The order of the levels of the attractive Hellmann potential

In the continuum in three dimensions, H = −½∇² + V(r) in atomic units, with V(r) = −(1 + 10e^(−r))/r. A level's label starts with its number of radial nodes plus ℓ + 1. In what order do the lowest levels come, and how short a proof does each step have?

Bounds are rounded outwards (lower ones down, upper ones up), and each staircase's heights away from the curve that it bounds, sometimes with an extra margin. Gaps between levels come from the printed numbers.

At a fixed energy ε, w = √r times the radial function obeys w″ = Qw in the variable ln r, with Q = (ℓ + ½)² + 2r²(V − ε). By Sturm's theorem its zeros count the sector's levels below ε, and raising Q can only remove zeros. So a staircase above Q can prove that one level is below ε, and a staircase below Q that the next is above. The table lists consecutive levels from a validated integration, with the running number of states, not counting spin. It then gives the gap to the next level, between the middles of their intervals and relative to the lower one's binding energy, a separating ε, and the fewest steps found for the two staircases, with at most 60 each and round radii.

level | E between | states | gap | ε | steps
1s | −51.15 and −51.14 | 1 | 85% | −21 | 5 + 4
2s | −7.418 and −7.417 | 2 | 4.3% | – | none found
2p | −7.097 and −7.096 | 5 | 84% | −4 | 7 + 6
3s | −1.115 and −1.114 | 6 | 16% | – | none found
3p | −0.9318 and −0.9317 | 9 | 42% | −0.7 | 25 + 13
3d | −0.5434 and −0.5433 | 14 | 71% | −0.27 | 9 + 17
4s | −0.1572 and −0.1571 | 15 | 28% | −0.13 | 42 + 38
4p | −0.1138 and −0.1137 | 18 | 46% | −0.08 | 11 + 20
5s | −0.06196 and −0.06195 | 19 | – | – | –

Two of these pairs of staircases are written out below. On a step of height ±k², let a be k times its length in ln r. Then y = w′/w becomes k(y + k tanh a)/(k + y tanh a) for +k², and k(y − k tan a)/(k + y tan a) for −k². A finite first step starts w at y = k, and the last step adds a zero if it's entered with y < −k. A wall is an infinitely high step, which starts w at zero or ends the count. Each row gives the radius where a step ends, its height (proved in interval arithmetic), a, the new y and the zeros so far. The proof itself uses unrounded a and y.

For 3d < −0.27, Q = 6.25 − 2r + 0.54r² − 20r e^(−r), and a staircase above Q must give at least one zero:
r | height | a | y | zeros
0.285 | 6.26 | – | 2.502 | 0
0.46 | 1.44 | 0.5745 | 1.501 | 0
0.62 | −0.36 | 0.1791 | 0.9584 | 0
0.81 | −1.45 | 0.3219 | 0.4400 | 0
1.5 | −2.22 | 0.9181 | −1.088 | 0
1.95 | −1.14 | 0.2801 | −1.975 | 0
2.75 | 1.32 | 0.3950 | −4.355 | 0
5.5 | 11.14 | 2.313 | 3.871 | 1
∞ | wall | – | – | 1

For 4s > −0.27, Q = 0.25 − 2r + 0.54r² − 20r e^(−r), and a staircase below Q must give at most three zeros:
r | height | a | y | zeros
0.0063 | 0.11 | – | 0.3317 | 0
0.0155 | −0.09 | 0.2701 | 0.1903 | 0
0.0265 | −0.32 | 0.3034 | 0.01200 | 0
0.039 | −0.58 | 0.2943 | −0.2178 | 0
0.055 | −0.9 | 0.3261 | −0.5840 | 0
0.076 | −1.31 | 0.3701 | −1.282 | 0
0.11 | −1.94 | 0.5150 | −4.321 | 0
0.26 | −4.25 | 1.773 | 0.5103 | 1
0.34 | −5.21 | 0.6123 | −0.9446 | 1
0.45 | −6.28 | 0.7024 | −4.502 | 1
2.2 | −8.63 | 4.662 | 2.135 | 3
2.7 | −6.42 | 0.5189 | 0.4645 | 3
3.3 | −4.85 | 0.4419 | −0.5251 | 3
4 | −2.91 | 0.3282 | −1.235 | 3
5.1 | −0.58 | 0.1850 | −1.978 | 3
7.5 | 3.47 | 0.7184 | −2.403 | 3
∞ | 15.54 | – | k ≈ 3.942 | 3

For 4p < −0.08, Q = 2.25 − 2r + 0.16r² − 20r e^(−r), and a staircase above Q must give at least three zeros:
r | height | a | y | zeros
0.11 | 2.26 | – | 1.503 | 0
0.19 | 0.07 | 0.1446 | 0.8488 | 0
0.27 | −1.26 | 0.3944 | 0.2902 | 0
0.38 | −2.4 | 0.5294 | −0.5555 | 0
0.85 | −3.68 | 1.544 | 7.346 | 1
1.95 | −6.59 | 2.132 | −3.215 | 1
6.7 | −4.13 | 2.508 | −0.7972 | 2
9 | −2.81 | 0.4947 | −2.289 | 2
12 | 1.29 | 0.3267 | −5.302 | 2
19 | 22.02 | 2.156 | 7.334 | 3
∞ | wall | – | – | 3

For 5s > −0.08, Q = 0.25 − 2r + 0.16r² − 20r e^(−r), and a staircase below Q must give at most four zeros:
r | height | a | y | zeros
0.0049 | 0.14 | – | 0.3742 | 0
0.011 | 0.01 | 0.08087 | 0.2936 | 0
0.0175 | −0.13 | 0.1674 | 0.2045 | 0
0.027 | −0.33 | 0.2491 | 0.05354 | 0
0.04 | −0.6 | 0.3044 | −0.1858 | 0
0.057 | −0.95 | 0.3452 | −0.5758 | 0
0.079 | −1.37 | 0.3820 | −1.304 | 0
0.115 | −2.03 | 0.5350 | −4.693 | 0
0.265 | −4.34 | 1.739 | 0.5307 | 1
0.34 | −5.26 | 0.5716 | −0.8220 | 1
0.45 | −6.36 | 0.7069 | −4.124 | 1
2.45 | −9.17 | 5.132 | 0.6586 | 3
5.2 | −7.92 | 2.118 | 8.571 | 4
8.2 | −6.4 | 1.152 | 0.3346 | 4
9.8 | −5.44 | 0.4157 | −0.6536 | 4
11.5 | −4 | 0.3199 | −1.476 | 4
13.5 | −1.6 | 0.2028 | −2.284 | 4
16.5 | 2.4 | 0.3109 | −3.271 | 4
39 | 10.8 | 2.827 | −0.6147 | 4
∞ | 165.6 | – | k ≈ 12.87 | 4